Critical couplings of the tail 1/r³ + 1/r⁵ outside a hard core in two dimensions, from Birman–Schwinger traces

In the continuum in two dimensions, H = −∇² − g v(r) (ħ = 1, mass ½), with v(r) = 1/r³ + 1/r⁵ outside a hard core at r = 1, where the wavefunction vanishes. Bound states with |m| = 1 appear at couplings g₁ < g₂ < …. Bound the first two from the sums Tₙ = Σⱼ gⱼ⁻ⁿ, then repeat for |m| = 2 and for |m| = 3.

Bounds are rounded outwards (lower ones down, upper ones up). Percentages come from the printed numbers.

At zero energy the decaying radial function is f/r, with f″ − f′/r = −g v f and f(∞) = 1. It fits the core when the Jost function D(g) = f(1) vanishes. In f = Σ(−g)ⁿfₙ, with f₀ = 1, the step from v fₙ to fₙ₊₁ turns r^(−p) into r^(2−p)/((p − 2)p). With D = Σ(−g)ⁿdₙ:

v f₀ = 1/r³ + 1/r⁵
f₁ = 1/(3r) + 1/(15r³)
d₁ = 1/3 + 1/15 = 2/5 = 0.4
v f₁ = 1/(3r⁴) + 2/(5r⁶) + 1/(15r⁸)
f₂ = 1/(24r²) + 1/(60r⁴) + 1/(720r⁶)
d₂ = 1/24 + 1/60 + 1/720 = 43/720 ≈ 0.05972222
v f₂ = 1/(24r⁵) + 7/(120r⁷) + 13/(720r⁹) + 1/(720r¹¹)
f₃ = 1/(360r³) + 1/(600r⁵) + 13/(45360r⁷) + 1/(71280r⁹)
d₃ = 1/360 + 1/600 + 13/45360 + 1/71280 = 1973/415800 ≈ 0.004745070
v f₃ = 1/(360r⁶) + 1/(225r⁸) + 443/(226800r¹⁰) + 5/(16632r¹²) + 1/(71280r¹⁴)
f₄ = 1/(8640r⁴) + 1/(10800r⁶) + 443/(18144000r⁸) + 1/(399168r¹⁰) + 1/(11975040r¹²)
d₄ = 1/8640 + 1/10800 + 443/18144000 + 1/399168 + 1/11975040 = 140909/598752000 ≈ 0.0002353378
d₅ ≈ 7.997521×10⁻⁶, d₆ ≈ 1.980753×10⁻⁷

Decimals are shown rounded, and later steps use unrounded values. D is the determinant Π(1 − g/gⱼ) of a positive kernel, so T₁ = d₁, T₂ = d₁T₁ − 2d₂, and so on by Newton's identities:

T₂ = 4/25 − 43/360 = 73/1800 ≈ 0.04055556
T₃ = 73/4500 − 43/1800 + 1973/138600 = 569/86625 ≈ 0.006568543
T₄ = 1138/433125 − 3139/1296000 + 1973/1039500 − 140909/149688000 ≈ 0.001162026
T₅ ≈ 0.0002108137, T₆ ≈ 0.00003856123

Positivity means Tₙ^(−1/n) < g₁ < Tₙ₋₁/Tₙ. By Bonferroni's inequalities, the first zero of D cut off at order n is a lower bound for odd n and an upper one for even n. A validated node count gives 5.44279 < g₁ < 5.44280, and brackets give each printed bound's relative error, from the middle of that interval.

n | Tₙ^(−1/n) | Tₙ₋₁/Tₙ | zero at order n
1 | 2.50 (54%) | none | 2.50 (54%)
2 | 4.96 (8.9%) | 9.87 (81%) | none
3 | 5.33 (2.1%) | 6.18 (14%) | 4.34 (20%)
4 | 5.416 (0.49%) | 5.66 (4.0%) | none
5 | 5.4352 (0.14%) | 5.513 (1.3%) | 5.359 (1.5%)
6 | 5.4405 (0.042%) | 5.467 (0.44%) | 5.4528 (0.18%)

Four traces also define a 2×2 Ritz problem, (T₁ − gT₂)(T₃ − gT₄) = (T₂ − gT₃)², or g² − 49.84353g + 246.8480 = 0. Its roots G₁ ≈ 5.5763 and G₂ ≈ 44.267 give g₁ ≤ 5.58, 1.6 times closer than T₃/T₄, and g₂ ≤ 44.3. Taking G₂⁻⁴ ≈ 2.604×10⁻⁷ out of T₄ raises that trace's bound from 5.41621 to g₁ ≥ 5.41652, which removes 1.2% of its error. Taking G₁⁻² ≈ 0.032159 out of T₂ gives g₂ ≥ 10.9, which is 26% below the node count's g₂ ≈ 14.826.

For |m| = 2, the divisor is (p − 2)(p + 2):
v f₀ = 1/r³ + 1/r⁵
f₁ = 1/(5r) + 1/(21r³)
d₁ = 1/5 + 1/21 = 26/105 ≈ 0.2476190
v f₁ = 1/(5r⁴) + 26/(105r⁶) + 1/(21r⁸)
f₂ = 1/(60r²) + 13/(1680r⁴) + 1/(1260r⁶)
d₂ = 1/60 + 13/1680 + 1/1260 = 127/5040 ≈ 0.02519841
v f₂ = 1/(60r⁵) + 41/(1680r⁷) + 43/(5040r⁹) + 1/(1260r¹¹)
f₃ = 1/(1260r³) + 41/(75600r⁵) + 43/(388080r⁷) + 1/(147420r⁹)
d₃ = 1/1260 + 41/75600 + 43/388080 + 1/147420 = 164999/113513400 ≈ 0.001453564
d₄ ≈ 0.00005474656
T₂ = 676/11025 − 127/2520 = 107/9800 ≈ 0.01091837
T₃ = 1391/514500 − 1651/264600 + 164999/37837800 = 45506/55180125 ≈ 0.0008246810
T₄ ≈ 0.0002042067 − 0.0002751255 + 0.0003599302 − 0.0002189863 ≈ 0.00007002510
Then g² − 98.68909g + 1006.334 = 0, so 10.93 ≤ g₁ ≤ 11.55 and, from T₃, 17.8 ≤ g₂ ≤ 87.2.

For |m| = 3, the divisor is (p − 2)(p + 4):
v f₀ = 1/r³ + 1/r⁵
f₁ = 1/(7r) + 1/(27r³)
d₁ = 1/7 + 1/27 = 34/189 ≈ 0.1798942
v f₁ = 1/(7r⁴) + 34/(189r⁶) + 1/(27r⁸)
f₂ = 1/(112r²) + 17/(3780r⁴) + 1/(1944r⁶)
d₂ = 1/112 + 17/3780 + 1/1944 = 271/19440 ≈ 0.01394033
v f₂ = 1/(112r⁵) + 29/(2160r⁷) + 341/(68040r⁹) + 1/(1944r¹¹)
f₃ = 1/(3024r³) + 29/(118800r⁵) + 341/(6191640r⁷) + 1/(262440r⁹)
d₃ = 1/3024 + 29/118800 + 341/6191640 + 1/262440 ≈ 0.0006336802
d₄ ≈ 0.00001930741
T₂ = 1156/35721 − 271/9720 = 6403/1428840 ≈ 0.004481258
T₃ = 108851/135025380 − 4607/1837080 + 5826427/3064861800 ≈ 0.0001994087
T₄ ≈ 0.00003587247 − 0.00006247021 + 0.00011399539 − 0.00007722962 ≈ 0.00001016803
Then g² − 161.2569g + 2721.745 = 0, so 17.70 ≤ g₁ ≤ 19.2 and, from T₃, 25.9 ≤ g₂ ≤ 143.

In these two cases node counts give g₁ ≈ 11.051 and 18.015, and g₂ ≈ 24.914 and 36.545, so g₂/g₁ goes from 2.72 to 2.25 and 2.03. Bargmann's 1/T₁ now falls short of g₁ by 63% and 69%, and T₂^(−1/2) by 13% and 17%. These intervals don't order the second |m| = 1 level and the first |m| = 3 level, which the node count puts at g ≈ 14.826 and 18.015.